Weighted clusters for a Kitaev–Heisenberg-type model on the square-octagon lattice, K = (−1, −1), J = 0.1

Spins 1/2 with Pauli matrices σ = (X, Y, Z) sit on the infinite square-octagon lattice (4.8²). Its 2D cell has four sites (A1 to A4), and A3(0,−1) is A3 shifted by (0,−1) cells. Each cell's six bonds form two symmetry classes:
class 1, K₁ = −1: x-bonds A1–A2, A3–A4; y-bonds A1–A4, A2–A3 (making squares)
class 2, K₂ = −1: z-bonds A1–A3(0,−1), A2–A4(1,0) (making dimers)
H = Σ K σᵞᵢσᵞⱼ + J Σ σᵢ·σⱼ counts each bond once, with J = 0.1. Here γ is the bond's own axis. Bound the ground-state energy per site, e.

Bounds are rounded outwards (lower ones down, upper ones up), and a tiny safety margin can shift even round values. Unless stated otherwise, gaps and percentages come from the printed numbers.

Let k₁, k₂ be the means of ⟨σᵞσᵞ⟩ over each class and c₁, c₂ those of ⟨σ·σ⟩ over each class. Then e = −k₁ − 0.5 k₂ + 0.1 c₁ + 0.05 c₂. A symmetry that permutes the bonds' axes permutes X, Y and Z with them, by a rotation that includes time reversal if the permutation is odd. One bond is diagonal in Bell states, with levels 0.7, 1.1, −0.9, −0.9. Term by term, e ≥ −(3/2) × 0.9 = −1.3500.

Any state bounds e from above. These repeat a unit along the given cell vectors, perhaps with commuting or disjoint gates on top, so that interval arithmetic can evaluate them on the infinite lattice.
optimized unit | repeated by | e ≤
four unentangled spins | (1,0) (0,1) | −0.55 + 10⁻⁶
four spins with 6 commuting gates exp(−iθSᶻSᶻ), one a bond, in local axes | (1,0) (0,1) | −0.6966
one 16-site cluster | (2,0) (1,−2) | −0.7154
one 16-site cluster joined by four 4-site gates | (2,0) (1,−2) | −0.7195

For Anderson's cluster bound, spread one cell's total couplings, −4 for k₁, −2 for k₂, 0.4 for c₁ and 0.2 for c₂, over the matching terms in a cluster, to make an operator W. Averaged over its symmetry copies, ⟨W⟩ = 4e in the ground state, so e ≥ λ/4 for its lowest eigenvalue λ. The weights can be tuned, and other terms added with weights that cancel over equivalent places, since neither changes that average. These are six of 41 clusters tried with tuned weights, each the best trade-off of bound and simplicity in its size range, except III, picked as a weaker contrast:
I, A1 with its three neighbours and one further site: A1, A3(0,−1), A2, A4, A3
II, A1 with its three neighbours and three further sites: A1, A3(0,−1), A2, A4, A3, A2(−1,0), A4(1,0)
III, an octagon: A1, A2, A4(1,0), A1(1,0), A3(1,−1), A4(1,−1), A2(0,−1), A3(0,−1)
IV, A1 with its three neighbours and five further sites: A1, A3(0,−1), A2, A4, A3, A2(−1,0), A4(1,0), A2(0,−1), A4(0,−1)
V, A1 with its three neighbours and seven further sites: A1, A3(0,−1), A2, A4, A3, A2(0,−1), A4(0,−1), A1(0,−1), A1(0,1), A2(−1,0), A4(1,0)
VI, A1 with its three neighbours and eight further sites: A1, A3(0,−1), A2, A4, A3, A2(0,−1), A4(0,−1), A1(0,−1), A1(0,1), A2(−1,0), A4(1,0), A3(0,−2)

The table has certified lower bounds on e, with the number of free weights in brackets. The gap is from a row's best bound to the best trial state's energy, relative to that energy's magnitude, 0.7195.
cluster | sites | bonds by class | equal weights | tuned weights | added pair terms | added four-site terms | gap | seconds
I | 5 | 4+1 | −0.8799 | −0.8092 (2) | −0.8003 (6) | −0.7966 (10) | 11% | 0.1
II | 7 | 4+3 | −0.8032 | −0.7954 (4) | −0.7953 (19) | not run | 11% | 0.3
III | 8 | 4+4 | −0.9714 | none free | none free | none free | 35% | 0.2
IV | 9 | 6+3 | −0.7909 | −0.7675 (6) | −0.7617 (29) | not run | 5.9% | 1
V | 11 | 8+4 | −0.8411 | −0.7650 (10) | −0.7598 (53) | not run | 5.6% | 23
VI | 12 | 8+5 | −0.8047 | −0.7650 (12) | −0.7592 (68) | not run | 5.5% | 26
On VI, tuned weights close 47% of the gap from −0.8047 and added pair terms 6.8%. The 7 sites of II beat the 8 of III by 0.1761.

Number the sites of V from 1 to 11. Each row's terms share its weight evenly.
for | terms | equal weight | mean in a ground state of that W | tuned weight
k₁ | 1–3, 1–4 | −1 | 0.466 | −2.495
k₁ | 2–6, 2–7 | −1 | 0.633 | −0.796
k₁ | 3–5, 4–5 | −1 | 0.356 | −0.695
k₁ | 6–8, 7–8 | −1 | 0.704 | −0.014
k₂ | 1–2 | −0.5 | 0.413 | −1.13
k₂ | 3–11, 4–10 | −1 | 0.794 | −0.807
k₂ | 5–9 | −0.5 | 0.863 | −0.063
c₁ | 1–3, 1–4 | 0.1 | 0.118 | 0.428
c₁ | 2–6, 2–7 | 0.1 | 0.458 | 0.031
c₁ | 3–5, 4–5 | 0.1 | −0.103 | −0.054
c₁ | 6–8, 7–8 | 0.1 | 0.459 | −0.005
c₂ | 1–2 | 0.05 | 0.311 | 0.093
c₂ | 3–11, 4–10 | 0.1 | 0.755 | 0.09
c₂ | 5–9 | 0.05 | 0.849 | 0.017
Equal weights let k₁ be 0.356 on 3–5 but 0.704 on the equivalent 6–8. Tuning gives these two terms the weights −0.35 and −0.0070, and both means become 0.546 in a mixture of the tuned W's lowest states. With these rounded weights, interval Cholesky factorization proves W ≥ −3.0600, so e ≥ −0.7650.

That optimum still tells apart operators that the lattice makes equivalent. Added terms equalize the sets (a), (b) and (c) in turn, each the best of up to four tried, using nine of the 43 further free weights.
set | added terms | mean just before its turn | weight
(a) | X₁X₅, Y₁Y₅ | −0.004 | −0.153
(a) | X₂X₈, Y₂Y₈ | −0.254 | 0.085
(a) | X₃X₄, Y₃Y₄ | 0.024 | 0.124
(a) | X₆X₇, Y₆Y₇ | −0.326 | −0.056
(b) | Z₁Z₈ | 0.107 | −0.007
(b) | Z₁Z₉ | 0.218 | 0.03
(b) | Z₂Z₅ | 0.127 | −0.028
(b) | Z₄Z₁₁, Z₃Z₁₀ | 0.187 | 0.005
(c) | X₁X₄, Y₁Y₃ | −0.030 | −0.012
(c) | X₂X₆, Y₂Y₇ | 0.017 | 0.037
(c) | X₃X₅, Y₄Y₅ | −0.035 | 0.024
(c) | X₇X₈, Y₆Y₈ | −0.109 | −0.049
The 14 earlier weights are now −2.235, −0.95, −0.812, −0.003, −1.085, −0.865, −0.05, 0.334, 0.08, −0.009, −0.005, 0.092, 0.094, 0.014. With this rounding, W ≥ −3.0532, so e ≥ −0.7633, a gain of 0.0017. With unrounded weights, the three steps bring 43%, 23% and 34% of the gain. The table's −0.7598 comes from a separate certificate, with all 53 free weights tuned to seven decimals.

The best lower bound is the table's entry for VI with added pair terms, whose certificate isn't printed. So −0.7592 ≤ e ≤ −0.7195, which is 0.1695 to 0.2092 below the unentangled state's −0.55. Diagonalizing 16 sites with periods (2,0) (0,2) gives an uncertified −0.7409.
uncertified mean | optimum of cluster VI | best trial state | difference × coefficient in e
k₁ | 0.5696 | 0.4485 | 0.1211
k₂ | 0.5067 | 0.6243 | −0.0588
c₁ | 0.4396 | 0.1144 | −0.0325
c₂ | 0.3954 | 0.5927 | 0.0099
The last column adds up to 0.0397, which is cluster VI's gap.

Retuning cluster V, without added terms, at other values of J gives these bounds, beside its uncertified means:
J | e ≥ | k₁ | k₂ | c₁ | c₂
−0.5 | −1.4184 | 0.45 | 0.60 | 0.89 | 0.89
−0.3 | −1.1603 | 0.49 | 0.61 | 0.83 | 0.82
−0.1 | −0.9299 | 0.55 | 0.55 | 0.71 | 0.65
0.3 | −0.7041 | 0.43 | 0.57 | −0.07 | 0.21
0.5 | −0.7501 | 0.33 | 0.34 | −0.34 | −0.32
0.9 | −1.3646 | −0.48 | −0.34 | −1.59 | −1.29
Used as a trial state at another J, the original ground state has energy e + (c₁ + 0.5 c₂)(J − 0.1), which can't be below that row's bound. Since e ≤ −0.7195, J = 0.3 gives c₁ + 0.5 c₂ ≥ (−0.7041 + 0.7195)/0.2 ≥ 0.077 and J = −0.1 gives c₁ + 0.5 c₂ ≤ (−0.9299 + 0.7195)/(−0.2) ≤ 1.052.